Stretching zero-point energy of bromocyclobutane

Consider the 7 bonds to hydrogen of bromocyclobutane (SMILES BrC1CCC1), in one puckered conformation, leaving out all other motion: 1 is C–H (1.098 Å, a = 1.97 Å⁻¹); 2 and 3 are C–H (1.100 Å, a = 1.94 Å⁻¹); 4 and 5 are C–H (1.100 Å, a = 1.94 Å⁻¹); 6 is C–H (1.100 Å, a = 1.95 Å⁻¹); 7 is C–H (1.101 Å, a = 1.95 Å⁻¹). With Δrᵢ a bond's extension and aᵢ its Morse parameter, let xᵢ = aᵢΔrᵢ ∈ ℝ, pᵢ = −i∂/∂xᵢ and yᵢ = 1 − exp(−xᵢ). Wilson's kinetic matrix and B3LYP/def2-SVP force constants, rounded and without couplings under 0.4%, give symmetric matrices g and f. In cm⁻¹, H = p·gp + y·fy, with

p·gp = 70.4p₁² + 68.2(p₂² + p₃² + p₄² + p₅²) + 68.9(p₆² + p₇²) − 3.4(p₂p₄ + p₃p₅ + p₆p₇),
y·fy = 34700y₁² + 35500(y₂² + y₃²) + 35400(y₄² + y₅²) + 35000y₆² + 34900y₇² + 410(y₂y₄ + y₃y₅) + 470y₆y₇.

Bound its lowest eigenvalue E. All claims are about this model, not about experiment.

Bounds, including any figure marked "at least", are rounded outwards (lower ones down, upper ones up); within lower bounds, ε and d·η/2 are rounded up, and the bonds' energies down. The percentages below come from the printed numbers.

Uncoupled, each bond would be a Morse oscillator with energy √(gᵢᵢfᵢᵢ) − gᵢᵢ/4, in all 1545.3715 + 2·1538.9384 + 2·1536.7454 + 1535.6755 + 1533.4555 = 10765.8701. Since |2gᵢⱼpᵢpⱼ| ≤ ε(gᵢᵢpᵢ² + gⱼⱼpⱼ²) for ε = |gᵢⱼ|/√(gᵢᵢgⱼⱼ), and likewise for f, paying for the cross terms leaves the shares (1, 0.975, 0.975, 0.975, 0.975, 0.975, 0.975) of the gᵢᵢ and (1, 0.994, 0.994, 0.994, 0.994, 0.993, 0.993) of the fᵢᵢ. So E ≥ 1545.37 + 2·1515.17 + 2·1513.01 + 1511.19 + 1509.01 = 10621.93, and with one quantum in bond 7 the next level is at least 13539.18.

Completing a square with any vector field F(x) gives p·gp ≥ div F − F·g⁻¹F. Take F = N(y − η) for a matrix N with diagonal d, so that div F = Σdᵢ(1 − yᵢ), and put η = f⁻¹d/2. What remains is a quadratic form, and

E ≥ tr N − d·η/2 whenever f − Nᵀg⁻¹N ⪰ 0.

For N = diag(1562.9, 1540.9, 1540.9, 1538.7, 1538.7, 1538.8, 1536.5) that matrix has the pivots 3.18, 664, 664, 2.17, 2.17, 612, 1.88, and E ≥ 10797.4 − 117.70. The choice N = √(gf) makes the matrix vanish. Its trace is half the sum of the harmonic frequencies 3075.3, 3079.6, 3079.6, 3125.9, 3131.1, 3139.3, 3139.3, which before their rounding is at least 10885.0043. It has d = (1562.97, 1555.81, 1555.81, 1553.61, 1553.61, 1552.71, 1550.49) and η = (0.0225, 0.0218, 0.0218, 0.0218, 0.0218, 0.0220, 0.0221), whose unrounded values give d·η/2 ≤ 119.6034.

From above, take the product of exp(−bᵢ(1 − mᵢ)xᵢ + bᵢyᵢ), with b = (22.2, 22.82, 22.82, 22.78, 22.78, 22.54, 22.51) and means ⟨y⟩ = m = (0.0225, 0.0218, 0.0218, 0.0218, 0.0218, 0.022, 0.0221). Its energy is 5323.73 (kinetic) + 5323.20 (variances) + 119.56 (m·fm). Ritz's method multiplies it by polynomials in y. Each distance below is to the best opposite bound, 10765.409180 or 10765.409182, relative to the anharmonic correction 119.6034.

method | bound | distance | time
N diagonal | ≥ 10679.70 | 72% | 30 ms
N on bonds that meet (13 entries) | ≥ 10765.4009 | 0.0069% | 30 ms
N full (49 entries) | ≥ 10765.4009 | 0.0069% | 10 ms
degree 0 (1 function) | ≤ 10766.5 | 0.91% | 50 ms
degree 2 (36 functions) | ≤ 10765.426 | 0.014% | 50 ms
degree 4 (330 functions) | ≤ 10765.409198 | 1.5×10⁻⁵% | 70 ms
degree 6 (1716 functions) | ≤ 10765.409182 | 1.7×10⁻⁶% | 100 ms

Temple's inequality, with the variance 0.001237 at degree 6 and the next level's bound 13539.18, gives E ≥ 10765.409180. That beats the full N. So 10765.409180 ≤ E ≤ 10765.409182 for bromocyclobutane, and the uncoupled value is too high by at least 0.46.

Forcing some entries of N to zero, and maximizing its trace again, shows what the 5 kinds of pair with the largest |NᵢⱼNⱼᵢ| are worth; the loss is the fall in the lower bound. Couplings are relative to the geometric mean of the diagonal, and the correlation of the y's is the Ritz state's.

pairs | bonds | in g | in f | correlation | loss
(2,4) (3,5) | C–H, C–H | −0.025 | 0.006 | −0.015 | 58
(6,7) | C–H, C–H | −0.025 | 0.007 | −0.016 | 27
(1,2) (1,3) | C–H, C–H | 0 | 0 | 0.000 | <0.3
(1,4) (1,5) | C–H, C–H | 0 | 0 | 0.000 | <0.3
(1,6) | C–H, C–H | 0 | 0 | 0.000 | <0.3

For other masses, recalculate the full N, and the Ritz value at degree 6 with b and m adapted to the new g. A deuteron on bond 1 makes g₁₁ = 37.97 and 10358.386 ≤ E ≤ 10358.395. A deuteron on bond 2 makes g₂₂ = 36.75 and 10359.272 ≤ E ≤ 10359.282. A deuteron on bond 4 makes g₄₄ = 36.75 and 10359.856 ≤ E ≤ 10359.866. A deuteron on bond 6 makes g₆₆ = 37.12 and 10360.058 ≤ E ≤ 10360.067. A deuteron on bond 7 makes g₇₇ = 37.12 and 10360.648 ≤ E ≤ 10360.658. In this model deuterium therefore prefers bond 1 (C–H), by at least 0.87 cm⁻¹.

Gaps and ratios use the printed bounds unless stated. Intermediate decimals and uncertified values are each rounded from full precision. The final lower bound is from Temple's inequality.